Quantum bond vibrations in a C₂₀H₁₄ skeleton with one five-membered ring, one six-membered ring and two eight-membered rings

In a Su–Schrieffer–Heeger model without Coulomb terms, 20 π electrons in all, each of spin ½, move on 20 carbon atoms, bonded along 1–2–3–4–5–6–7–8–9–10–11–4, 1–5, 8–20–19–18–17–16–15–9, 10–12–13–14–15. The one-electron matrix h has −t on each of the 23 bonds, and each t is the coordinate of its own untruncated oscillator, with the potential (t − 1)²/κ and the quantum ω. In units of an unstrained bond's hopping, κ = 0.6 and ω = 0.2. Enclose the ground energy E, counted from the free oscillators' zero-point energy.

Bounds are rounded outwards (lower ones down, upper ones up), and both terms of a bond's energy are rounded so as to lower it. The tables' gaps come from the printed numbers.

At t = 1, det(x + h) = x²⁰ − 23x¹⁸ + 221x¹⁶ − 2x¹⁵ − 1158x¹⁴ + 32x¹³ + 3618x¹² − 198x¹¹ − 6907x¹⁰ + 606x⁹ + 7902x⁸ − 962x⁷ − 5044x⁶ + 742x⁵ + 1512x⁴ − 210x³ − 130x² − 4x + 1. The occupied Hückel levels are −2.453, −2.195, −1.859, −1.685, −1.455, −1.206, −1.124, −0.774, −0.559, −0.072, which before rounding give −26.763. A Lewis structure that doubles 1–5, 2–3, 4–11, 6–7, 8–20, 9–15, 10–12, 13–14, 16–17, 18–19, at t = 1.6, gives E ≤ −10·2.6 = −26.

At any geometry the electrons' energy is at least −tr|X|, with X = h − μ, and tr|X| ≤ tr(A + XA⁻¹X)/2 for every matrix A > 0. That is quadratic in the t's, so H lies above a set of softened harmonic oscillators. For μ = 0 and a diagonal A, each atom adds −A/2. A bond gains −ct², with c the mean of 1/A on its two atoms, and its ground energy is −c/(1 − κc) + (ω/2)(√(1 − κc) − 1).
A = 2.1, as in McClelland's bound, gives E ≥ −20·1.05 − 23(0.6667 + 0.0155) = −36.6906. Better, take A = 2 on the 14 atoms with two bonds and 2.4 on the six atoms with three bonds:
nine bonds of type 2–2: c = 1/2, 1 − κc = 7/10, energy −0.7143 − 0.0164
ten bonds of type 2–3: c = 11/24, 1 − κc = 29/40, energy −0.6322 − 0.0149
four bonds of type 3–3: c = 5/12, 1 − κc = 3/4, energy −0.5556 − 0.0134
So E ≥ −(14·2 + 6·2.4)/2 − 9·0.7307 − 10·0.6471 − 4·0.569 = −36.5233.

From above, relaxing the bonds to t = 1 + κp, with p the bond order, moves the levels to −3.26, −2.93, −2.55, −2.28, −1.97, −1.66, −1.55, −1.04, −0.84, −0.29, at an elastic cost of 5.029. From the unrounded levels, that determinant gives E ≤ −31.696, and mixing in states with one phonon and one electron–hole pair gives E ≤ −31.830 (50 ms). The unrounded levels' HOMO–LUMO gap goes from 0.237 to 0.598. The tables give upper minus lower bound relative to the upper bound's gain over Hückel, here 5.067. The choice A = |X|, with μ at the Fermi level, makes the inequality exact at one geometry. At the relaxed one its diagonal is 1.71, 1.81, 1.72, 2.08, 2.04, 1.74, 1.75, 2.04, 1.97, 2.12, 1.60, 1.76, 1.86, 1.76, 2.10, 1.70, 1.80, 1.72, 1.78, 1.67. The first two rows are worked above, and each later bound is a separate certificate with a full matrix A.
A | E ≥ | gap
a number | −36.6906 | 96%
by number of bonds | −36.5233 | 93%
|X| with every t ≈ 1.35 | no bound: the oscillators are unstable | undefined
|X| at the relaxed geometry | −32.502 | 13%
optimized (30 ms) | −32.423 | 12%

At the relaxed geometry the comparison potential touches the true one and is convex, so for classical nuclei that geometry is the global minimum (to 10⁻⁶ in energy). The optimized A leaves frequencies of 0.47 to 0.87 times ω. Against the determinant it loses 0.727, 8.3% of that in the potential's minimum and 91.7% in zero-point energy, while the phonon admixture gains 0.134. Uncertified:
bonds | Hückel p | relaxed t | mean t in the lower bound
1–2 | 0.60 | 1.31 | 1.34
1–5 | 0.64 | 1.43 | 1.39
2–3 | 0.70 | 1.47 | 1.42
3–4, 7–8 | 0.53 | 1.27 | 1.30
4–5 | 0.40 | 1.22 | 1.23
4–11 | 0.65 | 1.44 | 1.39
5–6 | 0.52 | 1.26 | 1.29
6–7 | 0.72 | 1.48 | 1.44
8–9 | 0.35 | 1.18 | 1.22
8–20 | 0.67 | 1.46 | 1.38
9–10 | 0.57 | 1.36 | 1.33
9–15 | 0.57 | 1.35 | 1.33
10–11 | 0.50 | 1.27 | 1.29
10–12 | 0.54 | 1.33 | 1.33
12–13 | 0.71 | 1.43 | 1.41
13–14 | 0.62 | 1.37 | 1.38
14–15 | 0.63 | 1.39 | 1.37
15–16 | 0.39 | 1.19 | 1.24
16–17 | 0.79 | 1.52 | 1.46
17–18 | 0.49 | 1.24 | 1.30
18–19 | 0.74 | 1.50 | 1.42
19–20 | 0.53 | 1.26 | 1.33

one change | range of relaxed t | E ≥, relaxed A | E ≥, optimized A | E ≤ | gap
ω = 0.03 | as above | −31.818 | −31.815 | −31.719 | 1.9%
ω = 0.3 | as above | −32.904 | −32.745 | −31.887 | 17%
ω = 0.5 | as above | −33.708 | −33.340 | −31.985 | 26%
ω = 1 | as above | −35.719 | −34.663 | −32.178 | 46%
κ = 0.1 | 1.03 to 1.08 | −27.768 | −27.751 | −27.603 | 18%
κ = 0.2 | 1.07 to 1.16 | −28.747 | −28.708 | −28.445 | 16%
κ = 0.3 | 1.10 to 1.25 | −29.706 | −29.649 | −29.287 | 14%
κ = 1.2 | 1.32 to 2.09 | unstable | −37.900 | −37.019 | 8.6%
κ = 1.5 | 1.38 to 2.38 | unstable | −40.645 | −39.669 | 7.6%